Local energies of the spin-(1, ½) XXZ chain

Each cell n ∈ ℤ has spins aₙ and bₙ of lengths 1 and ½ (ħ = 1), and

H = Σₙ [aˣₙbˣₙ + aʸₙbʸₙ + bˣₙaˣₙ₊₁ + bʸₙaʸₙ₊₁ + 0.5 (aᶻₙbᶻₙ + bᶻₙaᶻₙ₊₁)].

Bound the ground-state energy per cell, e, by Barta's inequality with Jastrow functions.

Bounds are rounded outwards (lower ones down, upper ones and ⟨H⟩ up), but a fraction's decimal after ≈ is rounded to the nearest. Gaps come from the printed bounds.

Turning every aₙ by π about z leaves no positive off-diagonal element. The ground state is then nonnegative, so for any ψ > 0, e is an average of the local energy Hψ/ψ per cell over configurations, and at least its minimum. For spins of length s and z component m, put ψ = φ Π √binomial(2s, s + m). A step from m to m ± 1 then contributes s ∓ m in place of a square root. A pattern lists the sites in the order a₁, b₁, a₂, … and repeats. In patterns, +, 0 and − are m = 1, 0 and −1.

For φ = 1 the local energy is 0.5 on +↑, −2.5 on +↓, −1 on 0↑, −0.25 on +↑0↑ and −1.75 on +↓0↓, and a search of all patterns finds nothing lower than −2.5.

For φ = Πₙ u^((aᶻₙ)²), lowering aᶻₙ and raising bᶻₙ multiplies φ by u^(−2aᶻₙ + 1); lowering bᶻₙ and raising aᶻₙ₊₁, by u^(2aᶻₙ₊₁ + 1) (with the values before the move).

pattern | local energy | at u = 5/3
+↑ | 0.5 | 0.5000
+↓ | −0.5 − 2u⁻¹ | −1.7000
0↑ | −u | −1.6667
+↑+↓ | −u⁻¹ | −0.6000
+↓0↓ | −0.25 − u⁻¹ − 0.5u | −1.6833

Each piece of the local energy depends on at most two consecutive spins, so a configuration is a path through overlapping words, and the lowest is a cycle. The table shows a few, including the lowest from a search of them all, the pattern +↓, so e ≥ −1.7.

For φ = Πₙ u^(2 (aᶻₙbᶻₙ + bᶻₙaᶻₙ₊₁)), lowering aᶻₙ and raising bᶻₙ multiplies φ by u^(−2bᶻₙ₋₁ + 2aᶻₙ + 2aᶻₙ₊₁ − 1); lowering bᶻₙ and raising aᶻₙ₊₁, by u^(−2aᶻₙ − 2aᶻₙ₊₁ + 2bᶻₙ₊₁ − 1).

pattern | local energy | at u = 5/6
+↑ | 0.5 | 0.5000
+↓ | −0.5 − 2u⁴ | −1.4645
0↑ | −1 | −1.0000
+↑+↓ | −u² | −0.6944
+↑−↓ | −u⁻² | −1.4400
+↓0↓ | −0.25 − 1.5u² | −1.2917

With words of four spins, the search finds no cycle below the pattern +↓, so e ≥ −949/648 ≈ −1.4645.

A matrix-product state of bond dimension 32 gives e ≤ −1.288. Each row below optimizes one factor for every product of z components of its type and of even degree. Distances count places in the order above. The factors printed above were simplified, so a row of the same type can do better. A gap is the distance to −1.288 as a fraction of |e| ≈ 1.288.

products | factors | e ≥ | gap | some lowest patterns | ⟨H⟩ in ψ | time
one site | 1 | −1.687 | 31% | 0↓, −↑ | −0.877 | 0.01 s
pairs, distance ≤ 1 | 3 | −1.451 | 13% | −↑, +↑−↓, +↓−↑ | −1.197 | 0.01 s
pairs, distance ≤ 2 | 5 | −1.357 | 5.4% | +↓, −↑, +↑−↓ | −1.222 | 0.02 s
pairs, distance ≤ 3 | 7 | −1.350 | 4.8% | 0↑0↓, +↓0↑−↑0↓, 0↑0↑0↓0↓ | −1.251 | 0.04 s
pairs, distance ≤ 4 | 9 | −1.334 | 3.6% | 0↑0↓, +↓+↓0↓, 0↑−↑0↓ | −1.253 | 0.2 s
degree ≤ 4, distance ≤ 2 | 9 | −1.357 | 5.4% | +↓, −↑, +↑−↓ | −1.176 | 0.07 s
degree ≤ 4, distance ≤ 3 | 19 | −1.329 | 3.2% | 0↑0↓, +↑+↑−↓−↓, +↑+↓−↓−↑ | −1.261 | 0.3 s

So local energies and that state give −1.329 ≤ e ≤ −1.288. The lower bound comes from the optimized factors of the row “degree ≤ 4, distance ≤ 3”, by a separate certificate that is not printed. For comparison, locally translation-invariant density matrices on seven spins give e ≥ −1.304 (2 s), a gap of 0.016, which is 2.6 times narrower than the 0.041 of local energies. Altogether, with those density matrices, −1.304 ≤ e ≤ −1.288.